⁸³As in the f5/2–p3/2–p1/2–g9/2 shell model with a Gaussian force, spin 9/2

⁸³As is modelled as five protons outside an inert ⁷⁸Ni core, in the finite basis of the orbits 0f5/2, 1p3/2, 1p1/2 and 0g9/2 at ε = 0, 1.1, 2.5 and 4 MeV. They interact only through the force v exp(−r₁₂²/(0.6 b)²), for oscillator orbitals of length b, with v = −48 MeV in spin singlets and 24 MeV in triplets. Bound E, the lowest of the 310 levels with spin I = 9/2 and either parity.

Bounds are rounded outwards (lower ones down, upper ones up). Gaps come from the printed numbers, and each set of other percentages is rounded to sum to 100%, counting any unlisted rest.

Some diagonal elements of the interaction V, in MeV:
f5/2–f5/2, J = 0, 2, 4: −0.84, −0.18, −0.06
f5/2–p3/2, J = 1…4: 0.21, 0.02, 0.05, −0.29
f5/2–p1/2, J = 2, 3: −0.26, 0.09
p3/2–p3/2, J = 0, 2: −0.98, −0.16
p3/2–p1/2, J = 1, 2: 0.17, −0.49
p1/2–p1/2, J = 0: −0.41
Between J = 0 pairs in f5/2, p3/2, p1/2, g9/2, V ≈ [−0.84, −0.47, −0.29, −1.23; −0.47, −0.98, −0.81, −0.55; −0.29, −0.81, −0.41, −0.43; −1.23, −0.55, −0.43, −1.05].

Average over all determinants of (f5/2)⁵. Pair counts times means of the unrounded V are 10·(−0.153) for f5/2–f5/2. With Σε = 0, this centroid, taken without regard to spin, is −1.53.

H is the sum over 10 pairs of V + (ε₁ + ε₂)/4, whose lowest eigenvalues are at least −2.031 (J = 0⁺), −0.534 (J = 2⁺), −0.335 (J = 0⁺) and −0.197 (J = 4⁺). So E ≥ 10·(−2.031) ≥ −20.31. By Sasaki's bound one pair state holds at most (5 − 1)/2 = 2 pairs, so filling the multiplets gives E ≥ 2·(−2.031) + 8·(−0.534) ≥ −8.34.

Minimizing ⟨H⟩ over two-body density matrices that obey necessary conditions gives a lower bound. Coupled to good angular momentum, the matrix has 65 entries, with ⟨I²⟩ = 99/4 (which fixes the spin only on average). D, Q and G require ⟨O†O⟩ ≥ 0 for O = aa, a†a† and a†a, and T1 and T2 require ⟨O†O + OO†⟩ ≥ 0 for a†a†a† and a†a†a, in blocks labelled by the rank and parity of O. Where a row's optimum clearly violates a block not yet imposed, one is named.
conditions | blocks, largest size | E ≥ | gap | violated eigenvalue | time
D | 13, 6 | −12.08 | 418% | G(1⁺): −0.99 | 30 ms
DQ | 26, 6 | −12.08 | 418% | G(1⁺): −0.99 | 40 ms
DG | 29, 9 | −1.95 | 59% | Q(2⁺): −0.012 | 70 ms
DQG | 42, 9 | −1.95 | 59% | T2(1/2⁻): −0.14 | 80 ms
+T1 | 63, 16 | −1.91 | 57% | T2(1/2⁻): −0.049 | 0.2 s
+T2 | 88, 50 | −1.54 | 44% | – | 0.9 s
From above, diagonalization in the better parity sector (714 states, 70 ms) gives −0.29. So −1.54 ≤ E ≤ −0.29 MeV, with the lower bound from the +T2 row, whose own certificate isn't printed. Gaps to that upper bound are shares of 2.82 MeV, the depth of V's lowest eigenvalue.

In the trial state, the DQG certificate's squares make up its gap of 1.66 MeV (G 83%, D 17%, Q under 1%). Of its 16 G blocks, these matter most. Listed, from unrounded values, are the lowest eigenvalue at the DQ optimum, the MeV lost if the block is dropped, its squares' value in the trial state, and the main transitions in its leading square.
block | eigenvalue | loss | value | transitions
(1⁺) | −0.99 | 1.9 | 0.69 | 51% p1/2→p3/2, 22% p3/2→p3/2, 14% p1/2→p1/2
(2⁻) | −0.43 | 0.33 | 0.07 | 98% g9/2→f5/2
(3⁺) | −0.99 | 0.31 | 0.29 | 83% g9/2→g9/2, 14% f5/2→f5/2
(2⁺) | −0.82 | 0.045 | 0.21 | 75% p3/2→f5/2, 9% p1/2→f5/2, 7% p1/2→p3/2
(3⁻) | −0.26 | 0.040 | 0.03 | 97% g9/2→f5/2
(4⁻) | −0.19 | 0.014 | 0.07 | 57% g9/2→f5/2, 25% g9/2→p3/2, 9% g9/2→p1/2

The orbits' occupations (uncertified), and the number of pairs in the fullest J = 0 state:
optimum | f5/2 | p3/2 | p1/2 | g9/2 | pairs
DQ | 2.14 | 1.32 | 0.45 | 1.09 | 6.83
DQG | 4.18 | 0.56 | 0.06 | 0.20 | 1.08
+T1 | 4.14 | 0.50 | 0.06 | 0.30 | 1.24
+T2 | 4.18 | 0.43 | 0.05 | 0.34 | 1.26
diagonalization | 3.85 | 1.09 | 0.03 | 0.03 | 0.32

The lowest level of each of these spins, with the same H, has these two lower bounds and upper bound:
I | DQG | +T2 | E ≤
1/2 | −2.70 | −2.61 | −0.28
3/2 | −2.62 | −2.49 | −1.23
5/2 | −2.47 | −2.27 | −1.96
7/2 | −2.25 | −1.95 | −0.48
9/2 | −1.95 | −1.54 | −0.29
11/2 | −1.54 | −1.03 | −0.45
13/2 | −1.01 | −0.41 | 0.80
These figures can't order I = 1/2 or 3/2 against I = 5/2. Above the I = 5/2 level, I = 7/2 lies at 0.01 to 1.79, I = 11/2 lies at 0.93 to 1.82 and I = 9/2 lies at 0.42 to 1.98 MeV, and I = 13/2 lies above it too. A mixture of the I = 5/2 and 11/2 trial states has the same ⟨I²⟩ as I = 9/2 and an energy of at most −1.06, so no further positivity condition could lift that spin's bound above that energy.